Boundary terms in a cluster bound for the extended Hubbard model of polypyrrole

An infinite chain of C4H3N units is modelled by one π orbital on each of the sites A, B, C, D (carbon); E (NH). Each cell's bonds, with the far end's cell offset in brackets, are of four types:
  α: A–B, C–D, with t = 2.6
  β: B–C, with t = 2.2
  γ: D–A(1), with t = 2.2
  δ: A–E, D–E, with t = 2.1
Coordination numbers are 3 for A and D, and 2 for B, C and E.

  H = Σ_bonds [−t T_ij + V q_i q_j] + Σ_sites [(U/2) q_i² + ε q_i],

with T_ij = Σ_σ (c†_iσ c_jσ + h.c.) and q_i = n_i − Z_i. Here V = 3 and U = 8; ε = 0, Z = 1 on A, B, C and D; ε = −1, Z = 2 on E. Energies are in eV. There are n = 6/5 electrons per site, or 6 per cell, and e is the ground-state energy per site.

Take the cluster B0 C0 D0 E0 A1, with sites numbered 1 to 5 in that order. Sites are named by position, so B1 is site B of cell 1. Which equalities between the means of equivalent operators raise its lower bound on e most, starting from equal weights?

Bounds are rounded outwards (lower ones down, upper ones up). Gaps and percentages come from the printed numbers.

Averaging a ground state over the lattice's symmetries keeps its energy and gives equivalent terms equal means. The equivalent sites are A ~ D and B ~ C. So if a cluster operator h has the same total coefficient, for each type of term, as one cell of H − μ Σ q_i, then 5e = ⟨h⟩, which is at least the lowest level λ of h over all sectors of particle number and Sᶻ. Each bound has its own best μ, and a cluster's means refer to a mixture of the lowest states of h with the right density. The cluster has the bonds α 23, β 12, γ 35, δ 34. Equal weights give
  h = −5.2 T_23 − 2.2(T_12 + T_35) − 4.2 T_34 + 4(q_1² + q_2² + q_3² + q_4² + q_5²) + 6(q_2 q_3 + q_3 q_4) + 3(q_1 q_2 + q_3 q_5) − q_4 − μ[(q_1 + q_2 + q_3 + q_4 + q_5)],
and e ≥ −2.4982 at μ ≈ 0.00. The largest sector has 100 states. Some of the means that should agree are (uncertified)
  q_3² 0.475, q_5² 0.101;
  q_1² 0.138, q_2² 0.443;
  q_1 0.048, q_2 0.080.

Upper bounds come from trial states. Uncorrelated sites, filled at random so as to minimize just the on-site terms, have energy 0. A Hartree–Fock state (local spins up to 0.13, hardly any net spin) gives e ≤ −1.7142. Matrix-product states of bond dimension 16, 40 and 100 give e ≤ −1.8984, −1.9079 and −1.9083. A gap is the distance from a lower bound to −1.9083, relative to the energy 1.9083 gained over the uncorrelated sites.

If operators F and G are equivalent in the lattice, a multiple of F − G may be added to h, and the best one forces ⟨F⟩ = ⟨G⟩. We write S_i for the spin at i, X_ij = Σ_σ (c†_iσ c_jσ + h.c.)(n_i,−σ − ½), Y_ij = Σ_σ (c†_iσ c_jσ + h.c.)(n_i,−σ − n_j,−σ)² and R_kij = c†_k↑ c†_k↓ (c_i↓ c_j↑ + c_j↓ c_i↑) + h.c. For the five types of operator whose means disagree most, among simple ones on up to three orbitals, imposing just the most violated relation gives
  q_3² − q_5², with mean 0.374: e ≥ −2.2908;
  T_14 − T_24, with mean 0.364: e ≥ −2.4722;
  Y_14 − Y_24, with mean 0.315: e ≥ −2.4213;
  q_2² − q_1², with mean 0.305: e ≥ −2.3458;
  X_41 − X_42, with mean 0.148: e ≥ −2.4805.
Each step below makes such trials and keeps the best, reoptimizing all coefficients. An arrow is a translation, and ~ another symmetry.
step | F | G | their sites | ⟨F⟩, ⟨G⟩ before | both after | lower bound | its rise as a share of the starting gap
1 | q_3² | q_5² | D0 ~ A1 | 0.475, 0.101 | 0.420 | −2.2908 | 35%
2 | q_2² | q_1² | C0 ~ B0 | 0.409, 0.278 | 0.392 | −2.2543 | 6.2%
3 | q_5 q_3² | q_3 q_5² | A1 D0 ~ D0 A1 | 0.124, −0.083 | 0.012 | −2.2373 | 2.9%
4 | Y_14 | Y_24 | B0 E0 ~ C0 E0 | −0.087, −0.207 | −0.147 | −2.2290 | 1.4%
5 | q_1 q_2² | q_2 q_1² | B0 C0 ~ C0 B0 | 0.044, −0.040 | 0.001 | −2.2246 | 0.7%
6 | q_5 | q_3 | A1 ~ D0 | 0.083, 0.053 | 0.064 | −2.2228 | 0.3%
7 | q_1 q_4² | q_2 q_4² | B0 E0 ~ C0 E0 | 0.021, 0.006 | 0.012 | −2.2219 | 0.2%
8 | R_124 | R_214 | B0 C0 E0 ~ C0 B0 E0 | −0.069, −0.078 | −0.074 | −2.2217 | 0.03%
9 | S_1·S_4 | S_2·S_4 | B0 E0 ~ C0 E0 | −0.005, −0.010 | −0.008 | −2.2209 | 0.1%

Steps 3, 4, 5, 7, 8 and 9 bring in operators that h did not contain. Rounded to three decimals, the final certificate, at μ = 0.242, adds to h
  3.343(q_3² − q_5²) + 2.568(q_2² − q_1²) + 0.612(q_5 q_3² − q_3 q_5²) + 0.272(Y_14 − Y_24) + 0.458(q_1 q_2² − q_2 q_1²) + 0.625(q_5 − q_3) + 0.917(q_1 q_4² − q_2 q_4²) + 0.651(R_124 − R_214) + 1.751(S_1·S_4 − S_2·S_4).
With 0, 1, 2, … electrons the lowest levels are about 59.45, 26.71, 3.86, −5.49, −10.24, −11.02, −11.104, −9.17, −6.68, 5.70, 27.03. The proved minimum gives e ≥ −11.1041/5 ≥ −2.2209.

Optimizing the weights of H's terms imposes 4 relations and gives −2.2352. Whole families, with P_ij = c†_i↑ c†_i↓ c_j↓ c_j↑ + h.c. and S_ij = ½ c†_i σ c_j + h.c. (σ being the Pauli matrices), add to that:
family | more relations | lower bound | share of that gap closed
+ Y_ij | 1 | −2.2241 | 3.4%
+ X_ij | 4 | −2.2253 | 3.0%
+ T_ij | 1 | −2.2258 | 2.9%
+ S_i·S_j | 1 | −2.2267 | 2.6%
+ q_k T_ij | 1 | −2.2286 | 2.0%
+ S_k·S_ij | 1 | −2.2287 | 2.0%
+ q_k² T_ij | 1 | −2.2297 | 1.7%
+ R_kij | 1 | −2.2310 | 1.3%
+ q_k² S_i·S_j | 1 | −2.2333 | 0.6%
+ q_i q_j² | 4 | −2.2337 | 0.5%
+ P_ij | 1 | −2.2342 | 0.3%
+ q_k S_i·S_j | 1 | −2.2344 | 0.2%
+ the families on up to two orbitals together | 14 | −2.2203 | 4.6%
+ the families on up to three orbitals together | 20 | −2.2192 | 4.9%
The first eight families' largest mismatches at the optimized weights are Y_14 −0.076 against Y_24 −0.211; X_41 −0.077 against X_42 −0.176; T_14 −0.172 against T_24 −0.403; S_1·S_4 0.006 against S_2·S_4 −0.024; q_2 T_14 0.093 against q_1 T_24 0.007; S_2·S_14 0.118 against S_1·S_24 0.050; q_2² T_14 −0.074 against q_1² T_24 −0.157; R_124 −0.042 against R_214 −0.101.
The families q_i² q_j² and q_i q_j, with two relations in all, gain next to nothing alone and have no row. The last row took 0.3 s from a warm start, and the nine chosen relations reach 99.4% of its gain over their starting point.

The gap 0.3109 of the best bound splits among the terms of H by the difference of their uncertified means:
term | coefficient per site | mean in the bound | in the best trial state | part of the gap
q_i² on A and D | 1.6 | 0.4159 | 0.3786 | −0.0597
q_i² on B and C | 1.6 | 0.3904 | 0.3640 | −0.0422
q_i² on E | 0.8 | 0.1813 | 0.2051 | 0.0190
q_i on E | −0.2 | −0.1727 | −0.1943 | 0.0043
T_ij on α bonds | −1.04 | 1.3200 | 1.4986 | −0.1857
q_i q_j on α bonds | 1.2 | −0.2200 | −0.2325 | −0.0150
T_ij on β bonds | −0.44 | 1.3356 | 0.9083 | 0.1880
q_i q_j on β bonds | 0.6 | −0.2213 | −0.1278 | 0.0561
T_ij on γ bonds | −0.44 | 1.1850 | 0.6148 | 0.2509
q_i q_j on γ bonds | 0.6 | −0.1788 | −0.0852 | 0.0562
T_ij on δ bonds | −0.84 | 0.7232 | 0.6688 | 0.0457
q_i q_j on δ bonds | 1.2 | −0.0794 | −0.0851 | −0.0068
These approximate parts add up to 0.3108.

Result: −2.2192 ≤ e ≤ −1.9083 eV, a gap of 16%. The lower bound comes from adding the families on up to three orbitals together, by a separate certificate that is not shown. The best mean-field energy found, −1.7142, is too high by 0.1941 to 0.5050.